Binary alloy on the close-packed bilayer, with V₁, V₁′, V₂ and W

The infinite close-packed bilayer consists of the integer points (x, y, z) with z = 0 or 1 and x − y ≡ z mod 3, with metric R² = x² + xy + y² + 2z². Each site has an occupation n = 0 or 1, and H = Σ V nᵢnⱼ + Σ W nᵢnⱼnₖ, counting each pair once, with couplings labelled by symmetry class. A solute atom has n = 1, and a host atom n = 0. W acts on every image of the equilateral triangle (0,0,0), (1,1,0), (1,0,1) (3 per site).

class | R² | example | pairs per site
1 | 3 | (0,0,0) to (1,1,0), Δz = 0 | 3
1′ | 3 | (0,0,0) to (1,0,1), Δz = ±1 | 3/2
2 | 6 | (0,0,0) to (0,2,1) | 3/2

Bound the least energy per site E₀ at each concentration θ from 0 to 1, for (V₁, V₁′, V₂, W) = (6, −2, −1, 2), (8, −6, −4, 3), (20, 19, 12, 4), (5, 5, 2, 1) and (10, 2, 4, −3).

With spatial averages θ = ⟨n⟩, P = ⟨nᵢnⱼ⟩ and T = ⟨nᵢnⱼnₖ⟩, the energy per site is E = 3V₁P₁ + (3/2)V₁′P₁′ + (3/2)V₂P₂ + 3WT. An inequality that holds in every state of a small cluster can be averaged over all the cluster's symmetry images. That makes it a linear constraint on these moments in any configuration, periodic or not. Below, a, b, c, … are the values on a cluster's sites, in order, and brackets give the classes of their pairs. Coexisting domains of two structures attain the chord between their points (θ, E). Kanamori's method proves a chord to be E₀ by writing E minus the chord as a sum of nonnegative terms.

For (6, −2, −1, 2), E = 18P₁ − 3P₁′ − (3/2)P₂ + 6T. A search of periodic cells suggests these structures, with moments (θ, P₁, P₁′, P₂, T):
I: the pure host; (0, 0, 0, 0, 0); E = 0
II: solute atoms only where y ≡ 0 mod 3 (6-site cell); (1/3, 0, 1/9, 1/9, 0); E = −1/2
III: solute atoms only where x + y ≡ 0 mod 2 (4-site cell); (1/2, 1/6, 1/6, 1/2, 0); E = 7/4
IV: host atoms only where x + y ≡ 0 mod 3 (6-site cell); (2/3, 1/3, 4/9, 4/9, 2/9); E = 16/3
V: host atoms only at (0,0,0), (0,2,1), with periods (2,2,0), (−2,4,0) (8-site cell); (3/4, 1/2, 1/2, 3/4, 1/4); E = 63/8
VI: the pure solute; (1, 1, 1, 1, 1); E = 39/2

On the tetrahedron a (0,0,0), b (1,1,0), c (−1,2,0), d (1,0,1) [ac, bc in class 1; ad, bd in 1′; cd in 2; abd in T], L₁ = ⟨ac(1−d) + abc + bc(1−a)(1−d) + d(1−a)(1−b)(1−c)⟩ = θ + 2P₁ − 2P₁′ − P₂ + T ≥ 0.
Chord I–II is exact, as E + (3/2)θ = (3/2)L₁ + 15P₁ + (9/2)T ≥ 0.
On the equilateral triangle a (0,0,0), b (1,1,0), c (−1,2,0) [all pairs in class 1], the integer N = a+b+c has ⟨N⟩ = 3θ and ⟨N²⟩ = 3θ + 6P₁, so (N−1)(N−2) ≥ 0 gives L₂ = 1 − 3θ + 3P₁ ≥ 0.
Chord II–III is exact, as E − ((27/2)θ − 5) = (3/2)L₁ + 5L₂ + (9/2)T ≥ 0.
On (0,0,0), (1,1,0), (1,0,1) [ab in 1; ac, bc in 1′; abc in T], L₃ = ⟨(1−a)(1−b)(1−c)⟩ = 1 − 3θ + P₁ + 2P₁′ − T ≥ 0.
On the regular tetrahedron a (2,−1,0), b (0,0,0), c (1,1,0), d (1,0,1) [ad, bd, cd in class 1′; abd, acd, bcd in T], L₄ = ⟨abcd + d(1−a)(1−b)(1−c)⟩ = θ − 3P₁′ + 3T ≥ 0.
On the tetrahedron a (0,0,0), b (1,1,0), c (−1,2,0), d (1,0,1) [ab, ac, bc in 1; cd in 2; abd in T], L₅ = ⟨abc(1−d) + ad(1−b)(1−c) + d(1−a)(1−c) + (1−a)(1−b)(1−c)⟩ = 1 − 2θ + 3P₁ − P₂ − T ≥ 0.
Chord III–IV is exact, as E − ((43/2)θ − 9) = 3L₂ + (9/2)L₃ + 4L₄ + (3/2)L₅ ≥ 0.
On (0,0,0), (1,1,0) [in class 1], L₆ = ⟨(1−a)(1−b)⟩ = 1 − 2θ + P₁ ≥ 0.
Chord IV–V is exact, as E − ((61/2)θ − 15) = (9/2)L₃ + 4L₄ + (3/2)L₅ + 9L₆ ≥ 0.
On the sites of L₃, ⟨a(1−b)(1−c) + b(1−a)(1−c)⟩ = 2θ − 2P₁ − 2P₁′ + 2T, so L₇ = θ − P₁ − P₁′ + T ≥ 0.
Chord V–VI is exact, as E − ((93/2)θ − 27) = (9/2)L₃ + (3/2)L₅ + 21L₆ + 12L₇ ≥ 0.

The formation energies E − (39/2)θ are −7 (II), −8 (III), −23/3 (IV) and −27/4 (V). A linear program at fixed θ also bounds E₀, starting from the range that the one-site moment leaves each term alone (Fréchet's inequalities). The table gives its bound at the θ of II, III, IV and V as larger clusters are admitted, and the worst gap there, relative to the 22/9 by which IV beats a random arrangement with the same θ, which has E = 70/9.

θ | 1/3 | 1/2 | 2/3 | 3/4 | gap
each term alone (Fréchet) | −3/2 | −9/4 | 3 | 57/8 | 164%
plus L on ≤ 3 sites | −3/2 | 5/4 | 4 | 63/8 | 55%
plus L on ≤ 4 sites | −1/2 | 7/4 | 16/3 | 63/8 | 0

For (8, −6, −4, 3), E = 24P₁ − 9P₁′ − 6P₂ + 9T. The candidates are:
I: θ = 0, E = 0
VII: solute atoms only at (0,0,0), (0,2,1), with periods (2,2,0), (−2,4,0) (8-site cell); (1/4, 0, 0, 1/4, 0); E = −3/2
II: θ = 1/3, E = −5/3
III: θ = 1/2, E = −1/2
V: θ = 3/4, E = 21/4
VI: θ = 1, E = 18

Chord I–VII is exact, as E + 6θ = 6L₁ + 12P₁ + 3P₁′ + 3T ≥ 0.
On the regular tetrahedron a (2,−1,0), b (0,0,0), c (1,1,0), d (1,0,1) [ab, ac, bc in 1; ad, bd, cd in 1′], N = a+b+c+d has ⟨N⟩ = 4θ and ⟨N²⟩ = 4θ + 6P₁ + 6P₁′, so (N−1)(N−2) ≥ 0 gives L₈ = 1 − 4θ + 3P₁ + 3P₁′ ≥ 0.
Chord VII–II is exact, as E − (−2θ − 1) = 6L₁ + L₈ + 9P₁ + 3T ≥ 0.
Chord II–III is exact, as E − (7θ − 4) = 6L₁ + 3L₂ + L₈ + 3T ≥ 0.
Chord III–V is exact, as E − (23θ − 12) = 6L₃ + 7L₄ + 6L₅ ≥ 0.
Chord V–VI is exact, as E − (51θ − 33) = 6L₃ + 6L₅ + 21L₆ + 21L₇ ≥ 0.
The formation energies E − 18θ are −6 (VII), −23/3 (II), −19/2 (III) and −33/4 (V).

For (20, 19, 12, 4), E = 60P₁ + (57/2)P₁′ + 18P₂ + 12T. The candidates are:
I: θ = 0, E = 0
VIII: solute atoms only where 3x + z ≡ 0 mod 9 (6-site cell); (1/6, 0, 0, 0, 0); E = 0
IX: solute atoms only at (0,0,0), (1,3,1), with periods (2,2,0), (−2,4,0) (8-site cell); (1/4, 0, 1/12, 0, 0); E = 19/8
II: θ = 1/3, E = 31/6
X: solute atoms only where y + 2z ≡ 0, 1 mod 4 (8-site cell); (1/2, 1/6, 1/6, 1/3, 0); E = 83/4
IV: θ = 2/3, E = 130/3
XI: host atoms only where y + 2z ≡ 0 mod 4 (8-site cell); (3/4, 1/2, 1/2, 2/3, 1/4); E = 237/4
XII: host atoms only where 3x + z ≡ 1 mod 9 (6-site cell); (5/6, 2/3, 2/3, 2/3, 1/2); E = 77
VI: θ = 1, E = 237/2

Chord I–VIII is exact, as E = 60P₁ + (57/2)P₁′ + 18P₂ + 12T ≥ 0.
On the regular octahedron a (0,0,0), b (1,1,0), c (−1,2,0), d (1,0,1), e (−1,1,1), f (0,2,1) [ab, ac, bc, de, df, ef in 1; ad, ae, bd, bf, ce, cf in 1′; af, be, cd in 2], N = a+b+c+d+e+f has ⟨N⟩ = 6θ and ⟨N²⟩ = 6θ + 12P₁ + 12P₁′ + 6P₂, so (N−1)(N−2) ≥ 0 gives L₉ = 1 − 6θ + 6P₁ + 6P₁′ + 3P₂ ≥ 0.
Chord VIII–IX is exact, as E − ((57/2)θ − 19/4) = (19/4)L₉ + (63/2)P₁ + (15/4)P₂ + 12T ≥ 0.
Chord IX–II is exact, as E − ((67/2)θ − 6) = (5/2)L₄ + 6L₉ + 24P₁ + (9/2)T ≥ 0.
On the sites of L₉, N = a+b+c+d+e+f has ⟨N⟩ = 6θ and ⟨N²⟩ = 6θ + 12P₁ + 12P₁′ + 6P₂, so (N−2)(N−3) ≥ 0 gives L₁₀ = 1 − 4θ + 2P₁ + 2P₁′ + P₂ ≥ 0.
Chord II–X is exact, as E − ((187/2)θ − 26) = 8L₂ + (5/2)L₄ + 18L₁₀ + (9/2)T ≥ 0.
On the sites of L₉, N = a+b+c+d+e+f has ⟨N⟩ = 6θ and ⟨N²⟩ = 6θ + 12P₁ + 12P₁′ + 6P₂, so (N−3)(N−4) ≥ 0 gives L₁₁ = 2 − 6θ + 2P₁ + 2P₁′ + P₂ ≥ 0.
Chord X–IV is exact, as E − ((271/2)θ − 47) = (13/2)L₂ + (9/2)L₃ + (11/2)L₄ + 18L₁₁ ≥ 0.
On the sites of L₉, N = a+b+c+d+e+f has ⟨N⟩ = 6θ and ⟨N²⟩ = 6θ + 12P₁ + 12P₁′ + 6P₂, so (N−4)(N−5) ≥ 0 gives L₁₂ = 10 − 24θ + 6P₁ + 6P₁′ + 3P₂ ≥ 0.
Chord IV–XI is exact, as E − (191θ − 84) = (9/2)L₃ + (11/2)L₄ + (39/2)L₆ + 6L₁₂ ≥ 0.
Chord XI–XII is exact, as E − (213θ − 201/2) = (9/2)L₃ + 36L₆ + (33/2)L₇ + 6L₁₂ ≥ 0.
On (0,0,0), (0,2,1) [in class 2], L₁₃ = ⟨(1−a)(1−b)⟩ = 1 − 2θ + P₂ ≥ 0.
Chord XII–VI is exact, as E − (249θ − 261/2) = (81/2)L₃ + 72L₆ + (105/2)L₇ + 18L₁₃ ≥ 0.
The formation energies E − (237/2)θ are −79/4 (VIII), −109/4 (IX), −103/3 (II), −77/2 (X), −107/3 (IV), −237/8 (XI) and −87/4 (XII). At θ = 2/3 the linear program's bound, with Fréchet's inequalities always kept, drops from 130/3 to 83/2 without L₄. No other single L matters there.

For (5, 5, 2, 1), E = 15P₁ + (15/2)P₁′ + 3P₂ + 3T. The candidates are:
I: θ = 0, E = 0
VIII: θ = 1/6, E = 0
XIII: solute atoms only where y + 2z ≡ 0 mod 4 (8-site cell); (1/4, 0, 0, 1/6, 0); E = 1/2
II: θ = 1/3, E = 7/6
X: θ = 1/2, E = 19/4
IV: θ = 2/3, E = 31/3
XI: θ = 3/4, E = 14
XII: θ = 5/6, E = 37/2
VI: θ = 1, E = 57/2

Chord I–VIII is exact, as E = 15P₁ + (15/2)P₁′ + 3P₂ + 3T ≥ 0.
Chord VIII–XIII is exact, as E − (6θ − 1) = L₉ + 9P₁ + (3/2)P₁′ + 3T ≥ 0.
Chord XIII–II is exact, as E − (8θ − 3/2) = (1/2)L₈ + L₉ + (15/2)P₁ + 3T ≥ 0.
Chord II–X is exact, as E − ((43/2)θ − 6) = (5/2)L₂ + (1/2)L₈ + 3L₁₀ + 3T ≥ 0.
Chord X–IV is exact, as E − ((67/2)θ − 12) = (3/2)L₂ + (9/2)L₃ + (5/2)L₄ + 3L₁₁ ≥ 0.
Chord IV–XI is exact, as E − (44θ − 19) = (9/2)L₃ + (5/2)L₄ + (9/2)L₆ + L₁₂ ≥ 0.
Chord XI–XII is exact, as E − (54θ − 53/2) = (9/2)L₃ + 12L₆ + (15/2)L₇ + L₁₂ ≥ 0.
Chord XII–VI is exact, as E − (60θ − 63/2) = (21/2)L₃ + 18L₆ + (27/2)L₇ + 3L₁₃ ≥ 0.
The formation energies E − (57/2)θ are −19/4 (VIII), −53/8 (XIII), −25/3 (II), −19/2 (X), −26/3 (IV), −59/8 (XI) and −21/4 (XII). At θ = 1/2 the linear program's bound drops from 19/4 to 73/16 without L₂. No other single L matters there.

For (10, 2, 4, −3), E = 30P₁ + 3P₁′ + 6P₂ − 9T. The candidates are:
I: θ = 0, E = 0
VIII: θ = 1/6, E = 0
IX: θ = 1/4, E = 1/4
II: θ = 1/3, E = 1
XIV: solute atoms only where x + y + z ≡ 0 mod 2 (4-site cell); (1/2, 1/6, 1/3, 0, 1/6); E = 9/2
IV: θ = 2/3, E = 12
XV: host atoms only at (0,0,0), (1,0,1), with periods (2,2,0), (−2,4,0) (8-site cell); (3/4, 1/2, 7/12, 1/2, 5/12); E = 16
VI: θ = 1, E = 30

On (0,0,0), (1,1,0), (1,0,1) [ab in class 1; abc in T], L₁₄ = ⟨ab(1−c)⟩ = P₁ − T ≥ 0.
Chord I–VIII is exact, as E = 9L₁₄ + 21P₁ + 3P₁′ + 6P₂ ≥ 0.
Chord VIII–IX is exact, as E − (3θ − 1/2) = (1/2)L₉ + 9L₁₄ + 18P₁ + (9/2)P₂ ≥ 0.
Chord IX–II is exact, as E − (9θ − 2) = 3L₄ + 2L₉ + 18L₁₄ ≥ 0.
Chord II–XIV is exact, as E − (21θ − 6) = 3L₄ + 6L₁₀ + 18L₁₄ ≥ 0.
On (0,0,0), (1,1,0), (1,0,1) [ac, bc in class 1′; abc in T], L₁₅ = ⟨c(1−a)(1−b)⟩ = θ − 2P₁′ + T ≥ 0.
On the regular tetrahedron a (2,−1,0), b (0,0,0), c (1,1,0), d (1,0,1) [ab, ac, bc in 1; ad, bd, cd in 1′; abd, acd, bcd in T], L₁₆ = ⟨abc(1−d) + (1−a)(1−b)(1−c)(1−d)⟩ = 1 − 4θ + 3P₁ + 3P₁′ − 3T ≥ 0.
On the regular octahedron a (0,0,0), b (1,1,0), c (−1,2,0), d (1,0,1), e (−1,1,1), f (0,2,1), add these lines, whose means follow the arrows:
  −(a + b + c + d + e + f) → −6θ
  −(ad + ae + bd + bf + ce + cf) → −6P₁′
  af + be + cd → 3P₂
  abd + ace + ade + bcf + bdf + cef → 6T
Over 2⁶ states the least sum is −4, so L₁₇ = 4 − 6θ − 6P₁′ + 3P₂ + 6T ≥ 0.
Chord XIV–IV is exact, as E − (45θ − 18) = (3/2)L₁₁ + 9L₁₅ + 9L₁₆ + (3/2)L₁₇ ≥ 0.
Chord IV–XV is exact, as E − (48θ − 20) = 3L₆ + 6L₁₅ + 9L₁₆ + 2L₁₇ ≥ 0.
Chord XV–VI is exact, as E − (56θ − 26) = 15L₆ + 6L₁₃ + 6L₁₅ + 5L₁₆ ≥ 0.
The formation energies E − 30θ are −5 (VIII), −29/4 (IX), −9 (II), −21/2 (XIV), −8 (IV) and −13/2 (XV).

The searches whose results were kept took 1 s.